Four bosons on a ring with a barrier

Four bosons (ħ = m = 1) move in the continuum on a ring of circumference 4, with −2 ≤ x ≤ 2, in the potential v(x) = 2χ[−0.25, 0.25], where χ is 1 on its interval and 0 elsewhere. They have the Rydberg-dressed repulsion w(r) = 1/[1 + (r/2)⁶] along the chord r = (4/π)|sin(πΔx/4)|. E is the lowest level without flux. What does a flux Φ of half a quantum do?

Bounds, including those on w and one-particle levels, are rounded outwards (lower ones down, upper ones up). Tabulated gaps come from the printed numbers.

The lowest one-particle levels are:
Φ | orbital | free wavenumber | energy to first order in v | certified at least
0 | 1 | 0 | 0 + 0.250 | 0.159
0 | 2, 3 | ±(1/2)π | 1.234 + 0.250 ± 0.225 | 1.256, 1.695
½ | 1, 2 | ±(1/4)π | 0.308 + 0.250 ± 0.244 | 0.314, 0.690
Dropping w gives E ≥ 4 × 0.159 = 0.636, and w ≥ w(4/π) ≥ 0.937 for each of six pairs raises that to 6.258.

A preliminary trial state gives E ≤ 6.53. Bazley's inequality w ≥ P[P(w + c)⁻¹P]⁻¹P − c holds for any projection P and shift c > 0. If P keeps the orbital products with energy under the cutoff 6.53 + 6c, all others stay at or above 6.53, and a finite matrix gives the bound. Projected singly, the pairs in the orbitals (1,1,1,1), even or odd under exchange, would trade means for harmonic means:
pair | number | ⟨w⟩ | 1/⟨1/(w + 0.7)⟩ − 0.7
(1,1) even | 6 | 0.982 | 0.982
First order is about 0.636 + 6 × 0.982 ≈ 6.528. The cutoff 10.73 keeps 37 states and gives 6.528. The best trial state's main configurations in the first eight orbitals have these uncertified weights.
orbitals | energy | in that matrix's lowest state | in the best trial state
(1,1,1,1) | 4 × 0.159 = 0.636 | 0.9993 | 0.9993
(1,1,1,3) | 3 × 0.159 + 1.695 = 2.172 | 0.0004 | 0.0004
(1,1,2,2) | 2 × 0.159 + 2 × 1.256 = 2.830 | 0.0003 | 0.0003
all others | – | under 0.0005 | under 0.0005

Rayleigh–Ritz gives upper bounds, and gaps are relative to w's effect, 5.89.
c | cutoff | states | lower | upper | gap | time
0.7 | 10.73 | 37 | 6.52894 | 6.52912 | 0.0031% | 20 ms
2 | 18.53 | 96 | 6.529036 | 6.529099 | 0.0011% | 30 ms
5 | 36.53 | 315 | 6.529038 | 6.529098 | 0.0010% | 60 ms
10 | 66.53 | 911 | 6.529038 | 6.529098 | 0.0010% | 0.39 s
At the fixed cutoff 36.53, c = 0.25 gives 6.529038, c = 2.5 gives 6.529038, c = 5 gives 6.529038 and c = 5.5 gives only the omitted states' 36.53 − 6 × 5.5 = 3.53. Altogether 6.529038 ≤ E ≤ 6.529098. Even without w, the enclosures of the orbital energies would leave a gap of 5.7×10⁻⁵.

The same method encloses the other state.
state | bound without w | main orbitals and weight | lower | upper | minus E
lowest level at Φ = ½ | 1.256 | (1,1,1,1), over 99% | 7.1819440 | 7.1819535 | [0.6528460, 0.6529155]
The flux raises the ground state by between 0.6528460 and 0.6529155.

Other repulsions give:
w | ground state at Φ = 0 | at Φ = ½ | shift
0.1/[1 + (r/2)⁶] | [1.22639, 1.22646] | [1.84987, 1.84989] | [0.62341, 0.62350]
0.25/[1 + (r/2)⁶] | [2.11033, 2.11040] | [2.73875, 2.73876] | [0.62835, 0.62843]
0.5/[1 + (r/2)⁶] | [3.58342, 3.58349] | [4.22003, 4.22005] | [0.63654, 0.63663]
1.5/[1 + (r/2)⁶] | [9.47391, 9.47398] | [10.14293, 10.14295] | [0.66895, 0.66904]